Weighted clusters for the transverse-field Ising ferromagnet on the orthorhombic lattice, J = (−1, −0.8, −0.6), h = 3.5

Spins 1/2 with Pauli matrices X, Y, Z sit on the infinite orthorhombic lattice (a simple cubic lattice with one coupling for each axis). Its 3D cell has one site (A), and A(1,0,0) is A shifted by (1,0,0) cells. Each cell's three bonds form three symmetry classes:
class 1, J₁ = −1: A–A(1,0,0) (making chains)
class 2, J₂ = −0.8: A–A(0,1,0) (making chains)
class 3, J₃ = −0.6: A–A(0,0,1) (making chains)
H = Σ J ZᵢZⱼ − h Σ Xᵢ counts each bond once, with h = 3.5. Bound the ground-state energy per site, e.

Bounds are rounded outwards (lower ones down, upper ones up). Gaps and percentages come from the printed numbers.

Let z₁, z₂, z₃ be the means of ⟨ZZ⟩ over each class and x that of ⟨X⟩ over the sites. Then e = −z₁ − 0.8 z₂ − 0.6 z₃ − 3.5 x. A site's X term anticommutes with its half of its bonds, of norm 2.4. Their squares add, so e ≥ −√(3.5² + 2.4²) ≥ −4.2439.

Any state bounds e from above. These repeat a unit along the given cell vectors, perhaps with commuting or disjoint gates on top, so that interval arithmetic can evaluate them on the infinite lattice.
optimized unit | repeated by | e ≤
one unentangled spin | (1,0,0) (0,1,0) (0,0,1) | −3.6760
one spin with 3 commuting gates exp(−iθSᶻSᶻ), one a bond, in local axes | (1,0,0) (0,1,0) (0,0,1) | −3.7126
one 16-site cluster | (2,−1,2) (1,2,0) (1,−1,−2) | −3.6987
one 16-site cluster joined by one 4-site and four 3-site gates | (2,−1,2) (1,2,0) (1,−1,−2) | −3.7096

For Anderson's cluster bound, spread one cell's total couplings, −1 for z₁, −0.8 for z₂, −0.6 for z₃ and −3.5 for x, over the matching terms in a cluster, to make an operator W. Averaged over its symmetry copies, ⟨W⟩ = e in the ground state, so e ≥ λ for its lowest eigenvalue λ. The weights can be tuned, and other terms added with weights that cancel over equivalent places, since neither changes that average. These are five of 37 clusters tried with tuned weights, each the best trade-off of bound and simplicity in its size range, except II, picked as a weaker contrast:
I, A with its six neighbours: A, A(0,0,1), A(0,0,−1), A(0,1,0), A(0,−1,0), A(1,0,0), A(−1,0,0)
II, a hexagon with two of its 20 neighbours: A, A(1,0,0), A(1,1,0), A(1,1,1), A(0,1,1), A(0,0,1), A(0,1,0), A(1,0,1)
III, A with its six neighbours and two further sites: A, A(0,0,1), A(0,0,−1), A(0,1,0), A(0,−1,0), A(1,0,0), A(−1,0,0), A(2,0,0), A(−2,0,0)
IV, A with its six neighbours and four further sites: A, A(0,0,1), A(0,0,−1), A(0,1,0), A(0,−1,0), A(1,0,0), A(−1,0,0), A(1,1,0), A(1,−1,0), A(−1,1,0), A(−1,−1,0)
V, A with its six neighbours and six further sites: A, A(0,0,1), A(0,0,−1), A(0,1,0), A(0,−1,0), A(1,0,0), A(−1,0,0), A(0,2,0), A(0,−2,0), A(1,1,0), A(1,−1,0), A(−1,1,0), A(−1,−1,0)

The table has certified lower bounds on e, with the number of free weights in brackets. The gap is from a row's best bound to the best trial state's energy, relative to that energy's magnitude, 3.7126.
cluster | sites | bonds by class | equal weights | tuned weights | added pair terms | added three-site terms | gap | seconds
I | 7 | 2+2+2 | −4.0590 | −3.8117 (3) | none free | none free | 2.7% | 0.5
II | 8 | 4+4+4 | −3.8521 | none free | none free | none free | 3.8% | 0.2
III | 9 | 4+2+2 | −4.0381 | −3.7954 (5) | −3.7905 (10) | −3.7904 (24) | 2.1% | 1
IV | 11 | 6+6+2 | −3.9159 | −3.7809 (6) | −3.7733 (19) | −3.7732 (88) | 1.6% | 10
V | 13 | 6+8+2 | −3.9629 | −3.7742 (8) | −3.7629 (32) | not run | 1.4% | 14
On V, tuned weights close 75% of the gap from −3.9629 and added pair terms 4.5%. The 7 sites of I beat the 8 of II by 0.0404.

Number the sites of IV from 1 to 11. Each row's terms share its weight evenly.
for | terms | equal weight | mean in a ground state of that W | tuned weight
z₁ | 1–6, 1–7 | −1/3 | 0.449 | −0.8
z₁ | 4–8, 4–10, 5–9, 5–11 | −2/3 | 0.348 | −0.2
z₂ | 1–4, 1–5 | −4/15 | 0.418 | −0.6
z₂ | 6–8, 6–9, 7–10, 7–11 | −8/15 | 0.315 | −0.2
z₃ | 1–2, 1–3 | −0.6 | 0.531 | −0.6
x | 1 | −7/22 | 0.601 | −1.8
x | 2, 3 | −7/11 | 0.835 | −0.3
x | 4, 5 | −7/11 | 0.837 | −0.6
x | 6, 7 | −7/11 | 0.841 | −0.6
x | 8, 9, 10, 11 | −14/11 | 0.900 | −0.2
Equal weights let x be 0.601 on site 1 but 0.900 on the equivalent site 8. Tuning gives these two terms the weights −1.8 and −0.050, and both means become 0.833 in a mixture of the tuned W's lowest states. With these rounded weights, interval Cholesky factorization proves W ≥ −3.7827, so e ≥ −3.7827. The table's −3.7809 comes from a separate certificate, with the weights tuned to seven decimals.

That optimum still tells apart operators that the lattice makes equivalent. Added terms equalize the set below, the best of up to four tried, using one of the 13 further free weights.
added terms | mean beforehand | weight
Z₁Z₈, Z₁Z₉, Z₁Z₁₀, Z₁Z₁₁ | 0.278 | −0.2
Z₄Z₆, Z₅Z₆, Z₄Z₇, Z₅Z₇ | 0.330 | 0.2
The ten earlier weights are now −0.88, −0.12, −0.71, −0.09, −0.6, −2.1, −0.36, −0.38, −0.45, −0.21. With this rounding, W ≥ −3.7751, so e ≥ −3.7751, a gain of 0.0076. The table's −3.7733 comes from a separate certificate, with all 19 free weights tuned to seven decimals.

The best lower bound is the table's entry for V with added pair terms, whose certificate isn't printed. So −3.7629 ≤ e ≤ −3.7126, which is 0.0366 to 0.0869 below the unentangled state's −3.6760. Quantum Monte Carlo on 1000 sites at temperature 1/10 gives an uncertified −3.7156 ± 0.0009, 94% of the way from the lower bound to the upper.
uncertified mean | optimum of cluster V | best trial state | difference × coefficient in e
z₁ | 0.3725 | 0.4293 | −0.0568
z₂ | 0.3381 | 0.4193 | −0.0650
z₃ | 0.3488 | 0.4099 | −0.0367
x | 0.8316 | 0.7720 | 0.2086
The last column adds up to 0.0501, which differs from cluster V's gap of 0.0503 owing to rounding.

Retuning cluster IV, without added terms, at other values of h gives these bounds, beside its uncertified means:
h | e ≥ | z₁ | z₂ | z₃ | x
0.5 | −2.4261 | 0.99 | 0.99 | 0.99 | 0.10
1.5 | −2.6366 | 0.90 | 0.90 | 0.90 | 0.32
2.5 | −3.0728 | 0.70 | 0.69 | 0.69 | 0.56
4.5 | −4.6751 | 0.21 | 0.18 | 0.19 | 0.93
5.5 | −5.6279 | 0.14 | 0.12 | 0.13 | 0.97
7.5 | −7.5838 | 0.09 | 0.07 | 0.07 | 0.99
Used as a trial state at another h, the original ground state has energy e + (−x)(h − 3.5), which can't be below that row's bound. Since e ≤ −3.7126, h = 5.5 gives x ≤ (−5.6279 + 3.7126)/(−2) ≤ 0.958 and h = 2.5 gives x ≥ (−3.0728 + 3.7126)/1 ≥ 0.639.